Testing the correlations of four spins 3/2

Let Cᵢⱼ = 4⟨Sᵢ·Sⱼ⟩, with ħ = 1. Does any state have these values?
  (a) C₁₂ = −5.8, C₁₃ = −10.8, C₁₄ = 1.3, C₂₃ = 1.8, C₂₄ = −9.8, C₃₄ = −7.3
  (b) C₁₂ = −4.5, C₁₃ = −1.5, C₁₄ = −11, C₂₃ = −7, C₂₄ = −1.5, C₃₄ = −5
  (c) C₁₂ = −7.1, C₁₃ = −0.5, C₁₄ = −8, C₂₃ = −5.9, C₂₄ = −2, C₃₄ = −7
  (d) C₁₂ = −8.1, C₁₃ = −5.2, C₁₄ = −3.2, C₂₃ = −5.7, C₂₄ = −3.2, C₃₄ = −4.8

(a) Each lies in a pair's range, [−15, 9]. The total spin S of a group fixes Σ Sᵢ·Sⱼ over its pairs at [S(S+1) − Σ s(s+1)]/2, and two groups with largest spins a ≥ b have a scalar product of at least −b(a + 1). So sums of C have floors, which the tables test on each group of sites.

For three sites, the sum over all pairs is at least 4·(3/4 − 3·(15/4))/2, at S = 1/2. The sum from each site in turn to the rest, such as C₁₂ + C₁₃, is at least 4·(−3/2)·4.
sites | all pairs ≥ −21 | each site with the rest ≥ −24
1 2 3 | −14.8 | −16.6, −4, −9
1 2 4 | −14.3 | −4.5, −15.6, −8.5
1 3 4 | −16.8 | −9.5, −18.1, −6
2 3 4 | −15.3 | −8, −5.5, −17.1

For four sites, the sum over all pairs is at least 4·(0 − 4·(15/4))/2, at S = 0. The sum from each site in turn to the rest, such as C₁₂ + C₁₃ + C₁₄, is at least 4·(−3/2)·(11/2). The three ways of splitting them into two pairs give sums such as C₁₃ + C₁₄ + C₂₃ + C₂₄, of at least 4·(−3)·4.
sites | all pairs ≥ −30 | each site with the rest ≥ −33 | two against two ≥ −48
1 2 3 4 | −30.6 | −15.3, −13.8, −16.3, −15.8 | −17.5, −10, −33.7

So no state has them: C₁₂ + C₁₃ + C₁₄ + C₂₃ + C₂₄ + C₃₄ = −5.8 − 10.8 + 1.3 + 1.8 − 9.8 − 7.3 = −30.6 is 2.0% beyond its floor.

(b) Each lies in a pair's range, [−15, 9].

sites | all pairs ≥ −21 | each site with the rest ≥ −24
1 2 3 | −13 | −6, −11.5, −8.5
1 2 4 | −17 | −15.5, −6, −12.5
1 3 4 | −17.5 | −12.5, −6.5, −16
2 3 4 | −13.5 | −8.5, −12, −6.5

sites | all pairs ≥ −30 | each site with the rest ≥ −33 | two against two ≥ −48
1 2 3 4 | −30.5 | −17, −13, −13.5, −17.5 | −21, −27.5, −12.5

So no state has them: C₁₂ + C₁₃ + C₁₄ + C₂₃ + C₂₄ + C₃₄ = −4.5 − 1.5 − 11 − 7 − 1.5 − 5 = −30.5 is 1.7% beyond its floor.

(c) Each lies in a pair's range, [−15, 9].

sites | all pairs ≥ −21 | each site with the rest ≥ −24
1 2 3 | −13.5 | −7.6, −13, −6.4
1 2 4 | −17.1 | −15.1, −9.1, −10
1 3 4 | −15.5 | −8.5, −7.5, −15
2 3 4 | −14.9 | −7.9, −12.9, −9

sites | all pairs ≥ −30 | each site with the rest ≥ −33 | two against two ≥ −48
1 2 3 4 | −30.5 | −15.6, −15, −13.4, −17 | −16.4, −28, −16.6

So no state has them: C₁₂ + C₁₃ + C₁₄ + C₂₃ + C₂₄ + C₃₄ = −7.1 − 0.5 − 8 − 5.9 − 2 − 7 = −30.5 is 1.7% beyond its floor.

(d) Each lies in a pair's range, [−15, 9].

sites | all pairs ≥ −21 | each site with the rest ≥ −24
1 2 3 | −19 | −13.3, −13.8, −10.9
1 2 4 | −14.5 | −11.3, −11.3, −6.4
1 3 4 | −13.2 | −8.4, −10, −8
2 3 4 | −13.7 | −8.9, −10.5, −8

sites | all pairs ≥ −30 | each site with the rest ≥ −33 | two against two ≥ −48
1 2 3 4 | −30.2 | −16.5, −17, −15.7, −11.2 | −17.3, −21.8, −21.3

So no state has them: C₁₂ + C₁₃ + C₁₄ + C₂₃ + C₂₄ + C₃₄ = −8.1 − 5.2 − 3.2 − 5.7 − 3.2 − 4.8 = −30.2 is 0.67% beyond its floor.